A ferromagnet with one antiferromagnetic bond on a graph of eight sites and twelve bonds

For spins ½, Dᵢⱼ = 1/4 − Sᵢ·Sⱼ projects a pair on its singlet. Up to which K is the polarized state, of energy 0, a ground state?
  (a) H = D₁₂ + D₁₃ + D₁₄ + D₂₄ + D₂₅ + D₃₇ + D₄₅ + D₅₈ + D₆₇ + D₆₈ + D₇₈ − K·D₃₆
  (b) H = 3D₁₂ + D₁₃ + 3D₁₄ + D₂₄ + 3D₂₅ + 3D₃₆ + 3D₃₇ + 3D₄₅ + D₅₈ + D₆₇ + 3D₇₈ − K·D₆₈
  (c) H = D₁₂ + 2D₁₃ + D₁₄ + D₂₄ + D₂₅ + D₃₆ + D₃₇ + D₄₅ + 2D₅₈ + D₆₇ + D₇₈ − K·D₆₈
  (d) H = D₁₂ + 4D₁₃ + D₁₄ + 4D₂₄ + D₂₅ + D₃₆ + D₃₇ + D₄₅ + 4D₅₈ + D₆₈ + D₇₈ − K·D₆₇

Bounds are rounded outwards (lower ones down, upper ones up).

(a) By the octopus inequality of Caputo, Liggett and Richthammer, a star of positive couplings obeys Σᵢ JᵢDₖᵢ ≥ Σ JᵢJⱼDᵢⱼ/ΣJ, summed over the pairs of its ends, just as a star of conductances equals a mesh. Remove sites 1, 2, 4, 5, 7 and 8 in turn:
  D₁₂ + D₁₃ + D₁₄ ≥ (1/3)D₂₃ + (1/3)D₂₄ + (1/3)D₃₄, making (4/3)D₂₄
  (1/3)D₂₃ + (4/3)D₂₄ + D₂₅ ≥ (1/6)D₃₄ + (1/8)D₃₅ + (1/2)D₄₅, making (1/2)D₃₄ and (3/2)D₄₅
  (1/2)D₃₄ + (3/2)D₄₅ ≥ (3/8)D₃₅, making (1/2)D₃₅
  (1/2)D₃₅ + D₅₈ ≥ (1/3)D₃₈
  D₃₇ + D₆₇ + D₇₈ ≥ (1/3)D₃₆ + (1/3)D₃₈ + (1/3)D₆₈, making (2/3)D₃₈ and (4/3)D₆₈
  (2/3)D₃₈ + (4/3)D₆₈ ≥ (4/9)D₃₆, making (7/9)D₃₆
So H ≥ (7/9 − K)D₃₆, whatever the number of flipped spins.

One flipped spin with amplitudes cᵢ has 2⟨ψ|Dᵢⱼ|ψ⟩ = (cᵢ − cⱼ)². Take the network's voltages, in reverse order: c₃ = 9, c₆ = 0,
  c₈ = (2c₆ + c₃)/3 = 3
  c₇ = (c₃ + c₆ + c₈)/3 = 4
  c₅ = (2c₈ + c₃)/3 = 5
  c₄ = (3c₅ + c₃)/4 = 6
  c₂ = (4c₄ + 3c₅ + c₃)/8 = 6
  c₁ = (c₂ + c₃ + c₄)/3 = 7
Then 2⟨ψ|H|ψ⟩ = 1² + 2² + 1² + 1² + 5² + 1² + 2² + 4² + 3² + 1² − 9²K = 63 − 81K. The threshold is exactly K = 7/9 ≈ 0.7778.

Subtracting the mean of c leaves this unchanged, and makes the squared norm 252 − 40²/8 = 52. At K = 1, then, the ground-state energy is at least 7/9 − 1 = −2/9 ≥ −0.2223 and at most (63 − 81)/(2·52) = −9/52 ≤ −0.1730. Numerically (uncertified) it is −0.183.

(b) Remove sites 1, 2, 4, 5, 3 and 7 in turn:
  3D₁₂ + D₁₃ + 3D₁₄ ≥ (3/7)D₂₃ + (9/7)D₂₄ + (3/7)D₃₄, making (16/7)D₂₄
  (3/7)D₂₃ + (16/7)D₂₄ + 3D₂₅ ≥ (6/35)D₃₄ + (9/40)D₃₅ + (6/5)D₄₅, making (3/5)D₃₄ and (21/5)D₄₅
  (3/5)D₃₄ + (21/5)D₄₅ ≥ (21/40)D₃₅, making (3/4)D₃₅
  (3/4)D₃₅ + D₅₈ ≥ (3/7)D₃₈
  3D₃₆ + 3D₃₇ + (3/7)D₃₈ ≥ (7/5)D₆₇ + (1/5)D₆₈ + (1/5)D₇₈, making (12/5)D₆₇ and (16/5)D₇₈
  (12/5)D₆₇ + (16/5)D₇₈ ≥ (48/35)D₆₈, making (11/7)D₆₈
So H ≥ (11/7 − K)D₆₈.

The voltages are c₆ = 21, c₈ = 0,
  c₇ = (3c₆ + 4c₈)/7 = 9
  c₃ = (7c₆ + 7c₇ + c₈)/15 = 14
  c₅ = (4c₈ + 3c₃)/7 = 6
  c₄ = (7c₅ + c₃)/8 = 7
  c₂ = (16c₄ + 21c₅ + 3c₃)/40 = 7
  c₁ = (3c₂ + c₃ + 3c₄)/7 = 8
Then 2⟨ψ|H|ψ⟩ = 3·1² + 6² + 3·1² + 3·1² + 3·7² + 3·5² + 3·1² + 6² + 12² + 3·9² − 21²K = 693 − 441K. The threshold is exactly K = 11/7 ≈ 1.5714.

The squared norm becomes 916 − 72²/8 = 268. At K = 2, then, the ground-state energy is at least 11/7 − 2 = −3/7 ≥ −0.4286 and at most (693 − 882)/(2·268) = −189/536 ≤ −0.3526. Numerically it is −0.373.

(c) Remove sites 1, 2, 4, 5, 3 and 7 in turn:
  D₁₂ + 2D₁₃ + D₁₄ ≥ (1/2)D₂₃ + (1/4)D₂₄ + (1/2)D₃₄, making (5/4)D₂₄
  (1/2)D₂₃ + (5/4)D₂₄ + D₂₅ ≥ (5/22)D₃₄ + (2/11)D₃₅ + (5/11)D₄₅, making (8/11)D₃₄ and (16/11)D₄₅
  (8/11)D₃₄ + (16/11)D₄₅ ≥ (16/33)D₃₅, making (2/3)D₃₅
  (2/3)D₃₅ + 2D₅₈ ≥ (1/2)D₃₈
  D₃₆ + D₃₇ + (1/2)D₃₈ ≥ (2/5)D₆₇ + (1/5)D₆₈ + (1/5)D₇₈, making (7/5)D₆₇ and (6/5)D₇₈
  (7/5)D₆₇ + (6/5)D₇₈ ≥ (42/65)D₆₈, making (11/13)D₆₈
So H ≥ (11/13 − K)D₆₈.

The voltages are c₆ = 13, c₈ = 0,
  c₇ = (7c₆ + 6c₈)/13 = 7
  c₃ = (2c₆ + 2c₇ + c₈)/5 = 8
  c₅ = (3c₈ + c₃)/4 = 2
  c₄ = (2c₅ + c₃)/3 = 4
  c₂ = (5c₄ + 4c₅ + 2c₃)/11 = 4
  c₁ = (c₂ + 2c₃ + c₄)/4 = 6
Then 2⟨ψ|H|ψ⟩ = 2² + 2·2² + 2² + 2² + 5² + 1² + 2² + 2·2² + 6² + 7² − 13²K = 143 − 169K. The threshold is exactly K = 11/13 ≈ 0.8462.

The squared norm becomes 354 − 44²/8 = 112. At K = 1, then, the ground-state energy is at least 11/13 − 1 = −2/13 ≥ −0.1539 and at most (143 − 169)/(2·112) = −13/112 ≤ −0.1160. Numerically it is −0.119.

(d) Remove sites 1, 2, 4, 5, 3 and 8 in turn:
  D₁₂ + 4D₁₃ + D₁₄ ≥ (2/3)D₂₃ + (1/6)D₂₄ + (2/3)D₃₄, making (25/6)D₂₄
  (2/3)D₂₃ + (25/6)D₂₄ + D₂₅ ≥ (10/21)D₃₄ + (4/35)D₃₅ + (5/7)D₄₅, making (8/7)D₃₄ and (12/7)D₄₅
  (8/7)D₃₄ + (12/7)D₄₅ ≥ (24/35)D₃₅, making (4/5)D₃₅
  (4/5)D₃₅ + 4D₅₈ ≥ (2/3)D₃₈
  D₃₆ + D₃₇ + (2/3)D₃₈ ≥ (3/8)D₆₇ + (1/4)D₆₈ + (1/4)D₇₈, making (5/4)D₆₈ and (5/4)D₇₈
  (5/4)D₆₈ + (5/4)D₇₈ ≥ (5/8)D₆₇, making D₆₇
So H ≥ (1 − K)D₆₇.

The voltages are c₆ = 2, c₇ = 0,
  c₈ = (c₆ + c₇)/2 = 1
  c₃ = (3c₆ + 3c₇ + 2c₈)/8 = 1
  c₅ = (5c₈ + c₃)/6 = 1
  c₄ = (3c₅ + 2c₃)/5 = 1
  c₂ = (25c₄ + 6c₅ + 4c₃)/35 = 1
  c₁ = (c₂ + 4c₃ + c₄)/6 = 1
Then 2⟨ψ|H|ψ⟩ = 1² + 1² + 1² + 1² − 2²K = 4 − 4K. The threshold is exactly K = 1.

The squared norm becomes 10 − 8²/8 = 2. At K = 2, then, the ground-state energy is at least 1 − 2 = −1 and at most (4 − 8)/(2·2) = −1. Numerically it is −1.000.